A Robin wall in a quartic potential

(a) A particle on x > 0, with ψ′(0) = −(1/4)ψ(0), has H = −d²/dx² + V with V = 9x⁴ + x²/2 − x/2 (ħ²/2m = 1). Enclose its lowest energy E₀.
(b) A particle on x > 0, with ψ′(0) = −ψ(0), has H = −d²/dx² + V with V = 9x⁴ + x²/2 − x/2 (ħ²/2m = 1). Enclose its lowest energy E₀.
(c) A particle on x > 0, with ψ′(0) = −(3/2)ψ(0), has H = −d²/dx² + V with V = 9x⁴ + x²/2 − x/2 (ħ²/2m = 1). Enclose its lowest energy E₀.

Bounds are rounded outwards (lower ones down, upper ones up). Gaps and percentages come from the rounded numbers as printed.

(a) The energy is ∫(ψ′² + Vψ²) − (1/4)ψ(0)². Completing the square with any W gives ∫((ψ′ + Wψ)² + Uψ²), with U = V + W′ − W², plus a boundary term. The boundary term is (W(0) − 1/4)ψ(0)², so W(0) = 1/4 gives E₀ ≥ inf U.

For W = 1/4, U = 9x⁴ + x²/2 − x/2 − 1/16, and
  U + 3/16 = 9x⁴ + x²/2 − x/2 + 1/8 = (1/2)(x − 1/2)² + 9x⁴ ≥ 0
so E₀ ≥ −3/16 > −0.19.

With W = 1/4 + ax, inf U is largest near a = 1.74. For W = 1/4 + 2x, U = 9x⁴ + x²/2 − x/2 + 2 − (4x² + x + 1/16), and
  U − 13/16 = 9x⁴ − 7x²/2 − 3x/2 + 9/8 = 9(x² − 1/4)² + (x − 3/4)² ≥ 0
so E₀ ≥ 13/16 > 0.81.

With W = 1/4 + ax + bx², inf U is largest near a = 1.53 and b = 1.39. For W = 1/4 + 3x/2 + 3x²/2, U = 9x⁴ + x²/2 − x/2 + 3x + 3/2 − (9x⁴/4 + 9x³/2 + 3x² + 3x/4 + 1/16), and
  U − 23/16 = 27x⁴/4 − 9x³/2 − 5x²/2 + 7x/4 = x(x − 2/3)²(27x/4 + 15/4) + (3/4)x(x − 1/3)² ≥ 0
so E₀ ≥ 23/16 > 1.43.

Upper bound. In this form of the energy a trial state needs no condition at 0. Take ψ = (1 + 3x)φ with φ = e^(−3x), so that ψ′/φ = −9x. Averaging over the normalized φ², ⟨xⁿ⁺¹⟩/⟨xⁿ⟩ = (n + 1)/6, so ⟨x⟩ = 1/6, ⟨x²⟩ = 1/18, ⟨x³⟩ = 1/36, ⟨x⁴⟩ = 1/54, ⟨x⁵⟩ = 5/324 and ⟨x⁶⟩ = 5/324. Then
  norm = ⟨9x² + 6x + 1⟩ = 1/2 + 1 + 1 = 5/2
  kinetic = ⟨81x²⟩ = 9/2
  potential = ⟨81x⁶ + 54x⁵ + 27x⁴/2 − 3x³/2 − 5x²/2 − x/2⟩ = 5/4 + 5/6 + 1/4 − 1/24 − 5/36 − 1/12 = 149/72
Also ψ(0)²/∫φ² = 6, so E₀ ≤ (9/2 + 149/72 − 3/2)/(5/2) = 73/36 < 2.03.

So 1.43 ≤ E₀ ≤ 2.03, a gap of 34% of the height above the sum of min V and the bare contact level (1.77). Numerically (uncertified) E₀ ≈ 1.644. On the same scale the lower bounds −0.19, 0.81 and 1.43 miss it by 104%, 47% and 12%, and the upper by 22%.

(b) The energy is ∫(ψ′² + Vψ²) − ψ(0)². The boundary term is (W(0) − 1)ψ(0)², so W(0) = 1 gives E₀ ≥ inf U.

For W = 1, U = 9x⁴ + x²/2 − x/2 − 1, and
  U + 9/8 = 9x⁴ + x²/2 − x/2 + 1/8 = (1/2)(x − 1/2)² + 9x⁴ ≥ 0
so E₀ ≥ −9/8 = −1.125.

With W = 1 + ax, inf U is largest near a = 0.760. For W = 1 + x, U = 9x⁴ + x²/2 − x/2 + 1 − (x² + 2x + 1), and
  U + 13/15 = 9x⁴ − x²/2 − 5x/2 + 13/15 = 9(x² − 1/5)² + (31/10)(x − 25/62)² + 49/18600 ≥ 0
so E₀ ≥ −13/15 > −0.867.

With W = 1 + ax + bx², inf U is largest near a = 0.683 and b = 1.62. For W = 1 + 2x/3 + 5x²/3, U = 9x⁴ + x²/2 − x/2 + 10x/3 + 2/3 − (25x⁴/9 + 20x³/9 + 34x²/9 + 4x/3 + 1), and
  U + 1/3 = 56x⁴/9 − 20x³/9 − 59x²/18 + 3x/2 = (56/9)x²(x − 1/2)² + 4x(x − 29/48)² + 23x/576 ≥ 0
so E₀ ≥ −1/3 > −0.334.

Upper bound. Take ψ = (1 + 2x)φ with φ = e^(−3x), so that ψ′/φ = −6x − 1. Averaging over the normalized φ², ⟨xⁿ⁺¹⟩/⟨xⁿ⟩ = (n + 1)/6, so ⟨x⟩ = 1/6, ⟨x²⟩ = 1/18, ⟨x⁴⟩ = 1/54, ⟨x⁵⟩ = 5/324 and ⟨x⁶⟩ = 5/324. Then
  norm = ⟨4x² + 4x + 1⟩ = 2/9 + 2/3 + 1 = 17/9
  kinetic = ⟨36x² + 12x + 1⟩ = 2 + 2 + 1 = 5
  potential = ⟨36x⁶ + 36x⁵ + 11x⁴ − 3x²/2 − x/2⟩ = 5/9 + 5/9 + 11/54 − 1/12 − 1/12 = 31/27
Also ψ(0)²/∫φ² = 6, so E₀ ≤ (5 + 31/27 − 6)/(17/9) = 4/51 < 0.079.

So −0.334 ≤ E₀ ≤ 0.079, a gap of 46% of the height above the sum of min V and the bare contact level (0.893). Numerically (uncertified) E₀ ≈ −0.1722. On the same scale the lower bounds −1.125, −0.867 and −0.334 miss it by 107%, 78% and 18%, and the upper by 28%.

(c) The energy is ∫(ψ′² + Vψ²) − (3/2)ψ(0)². The boundary term is (W(0) − 3/2)ψ(0)², so W(0) = 3/2 gives E₀ ≥ inf U.

For W = 3/2, U = 9x⁴ + x²/2 − x/2 − 9/4, and
  U + 19/8 = 9x⁴ + x²/2 − x/2 + 1/8 = (1/2)(x − 1/2)² + 9x⁴ ≥ 0
so E₀ ≥ −19/8 = −2.375.

With W = 3/2 + ax + bx², inf U is largest near a = 0.343 and b = 1.47. For W = 3/2 + x/3 + 4x²/3, U = 9x⁴ + x²/2 − x/2 + 8x/3 + 1/3 − (16x⁴/9 + 8x³/9 + 37x²/9 + x + 9/4), and
  U + 23/12 = 65x⁴/9 − 8x³/9 − 65x²/18 + 7x/6 = x(x − 1/2)²(65x/9 + 31/24) + (121/24)x(x − 9/22)² ≥ 0
so E₀ ≥ −23/12 > −1.917.

Upper bound. Take ψ = (1 + 7x/3)φ with φ = e^(−7x/2), so that ψ′/φ = −49x/6 − 7/6. Averaging over the normalized φ², ⟨xⁿ⁺¹⟩/⟨xⁿ⟩ = (n + 1)/7, so ⟨x⟩ = 1/7, ⟨x²⟩ = 2/49, ⟨x³⟩ = 6/343, ⟨x⁴⟩ = 24/2401, ⟨x⁵⟩ = 120/16807 and ⟨x⁶⟩ = 720/117649. Then
  norm = ⟨49x²/9 + 14x/3 + 1⟩ = 2/9 + 2/3 + 1 = 17/9
  kinetic = ⟨2401x²/36 + 343x/18 + 49/36⟩ = 49/18 + 49/18 + 49/36 = 245/36
  potential = ⟨49x⁶ + 42x⁵ + 211x⁴/18 − 7x³/18 − 11x²/6 − x/2⟩ = 720/2401 + 720/2401 + 844/7203 − 1/147 − 11/147 − 1/14 = 8123/14406
Also ψ(0)²/∫φ² = 7, so E₀ ≤ (245/36 + 8123/14406 − 21/2)/(17/9) < −1.657.

So −1.917 ≤ E₀ ≤ −1.657, a gap of 47% of the height above the sum of min V and the bare contact level (0.548). Numerically (uncertified) E₀ ≈ −1.7680. On the same scale the lower bounds −2.375 and −1.917 miss it by 111% and 27%, and the upper by 20%.